Chiral Rabi model with a Kerr term: sixth level of a sector

A doublet (σz = ±1, σ₊ = σ₋† = |↑⟩⟨↓|) couples to untruncated oscillators a and b. In units of a's quantum,
H = a†a + b†b + 0.1σz + 0.2a†²a² + (aσ₊ + a†σ₋) + (b†σ₊ + bσ₋).
Enclose the sixth-lowest eigenvalue E among the states that H connects to |0,0,↓⟩ (no quanta in a, none in b).

Bounds are rounded outwards (lower ones down, upper ones up). Gaps come from the printed numbers.

aσ₊ annihilates |0,0,↓⟩, and b†σ₊ and a†σ₋ alternately generate |0,0,↓⟩, |0,1,↑⟩, |1,1,↓⟩, |1,2,↑⟩, |2,2,↓⟩, …. In this chain d(n) = ⟨n|H|n⟩ and β(n) = ⟨n−1|H|n⟩², counting sites from 0.
|j,j,↓⟩: d(2j) = j + j − 0.1 + 0.2j(j−1) = 0.2j² + 1.8j − 0.1, β(2j) = j.
|j,j+1,↑⟩: d(2j+1) = j + (j+1) + 0.1 + 0.2j(j−1) = 0.2j² + 1.8j + 1.1, β(2j+1) = j+1.
Thus d = −0.1, 1.1, 1.9, 3.1, 4.3, 5.5, 7.1, 8.3, … and β = 0, 1, 1, 2, 2, 3, 3, 4, ….

For any weight q > 0, a link can lower the energy by at most qψ(n)² + (β/q)ψ(n−1)², by a completed square. So H ≥ diag R, with R(n) = d(n) − q(n) − β(n+1)/q(n+1) and q(0) = 0. For the tail, q(2j) = 0.8j and q(2j+1) = 0.8(j+1) give
R(2j) = 0.2j² + 1.8j − 0.1 − 0.8j − 1.25 = 0.2j² + j − 1.35,
R(2j+1) = 0.2j² + 1.8j + 1.1 − 0.8(j+1) − 1.25 = 0.2j² + j − 0.95.
Beyond site 11, R(n) ≥ R(12) = 11.85 ≥ x = 5.324, so there the pivots of H − x, eliminated inwards by p(n) = d(n) − x − β(n+1)/p(n+1), are at least q(n). From q(12) = 4.8, rounding down:
p(11): 9.776 − 6/4.8 → 8.526
p(10): 8.576 − 6/8.526 → 7.872
p(9): 6.176 − 5/7.872 → 5.54
p(8): 4.976 − 5/5.54 → 4.073
p(7): 2.976 − 4/4.073 → 1.993
p(6): 1.776 − 4/1.993 → −0.232
p(5): 0.176 + 3/0.232 → 13.107
p(4): −1.024 − 3/13.107 → −1.253
p(3): −2.224 + 2/1.253 → −0.628
p(2): −3.424 + 2/0.628 → −0.24
p(1): −4.224 + 1/0.24 → −0.058
p(0): −5.424 + 1/0.058 → 11.817
With five negative pivots, Sylvester's law of inertia allows at most five levels below x, so E ≥ 5.324.

Cutting the chain after site 11 can only raise each level (Ritz). At x = 5.326, rounding up:
p(11): 9.774 → 9.774
p(10): 8.574 − 6/9.774 → 7.961
p(9): 6.174 − 5/7.961 → 5.546
p(8): 4.974 − 5/5.546 → 4.073
p(7): 2.974 − 4/4.073 → 1.992
p(6): 1.774 − 4/1.992 → −0.234
p(5): 0.174 + 3/0.234 → 12.995
p(4): −1.026 − 3/12.995 → −1.256
p(3): −2.226 + 2/1.256 → −0.633
p(2): −3.426 + 2/0.633 → −0.266
p(1): −4.226 + 1/0.266 → −0.466
p(0): −5.426 + 1/0.466 → −3.28
Six are negative, so E < 5.326.

Likewise, with more digits and enough sites to converge, for levels 1 to 7:
level | uncoupled | lower | upper
1 | −0.1 | −0.8000 | −0.7999
2 | 1.1 | 0.4742 | 0.4743
3 | 1.9 | 1.7223 | 1.7224
4 | 3.1 | 2.7215 | 2.7216
5 | 4.3 | 4.0810 | 4.0811
6 | 5.5 | 5.3248 | 5.3249
7 | 7.1 | 6.8189 | 6.8190
Levels 3 and 4 stay at least 0.999 apart.

Levels 5 to 7 have the mean spacing D ≈ 1.37. Each row is a separate certificate, whose pivots keep more digits than the worked ones.
last site kept | lower (pivots) | upper (chain cut there) | gap/D | time
5 | 3.45 (tail) | 6.96 | 2.6 | 3 ms
6 | 3.85 (tail) | 6.03 | 1.6 | 5 ms
8 | 5.303 | 5.367 | 0.047 | 4 ms
10 | 5.32440 | 5.32532 | 6.7e-4 | 5 ms
12 | 5.3248806 | 5.3248834 | 2.0e-6 | 3 ms
14 | 5.3248822597 | 5.3248822625 | 2.0e-9 | 5 ms
(tail): set by the least R further out.

The uncertified eigenvector's largest weights are 24% on |2,2,↓⟩, 23% on |3,4,↑⟩ and 23% on |3,3,↓⟩, with ⟨a†a⟩ ≈ 2.37, ⟨b†b⟩ ≈ 2.81 and ⟨σz⟩ ≈ −0.128.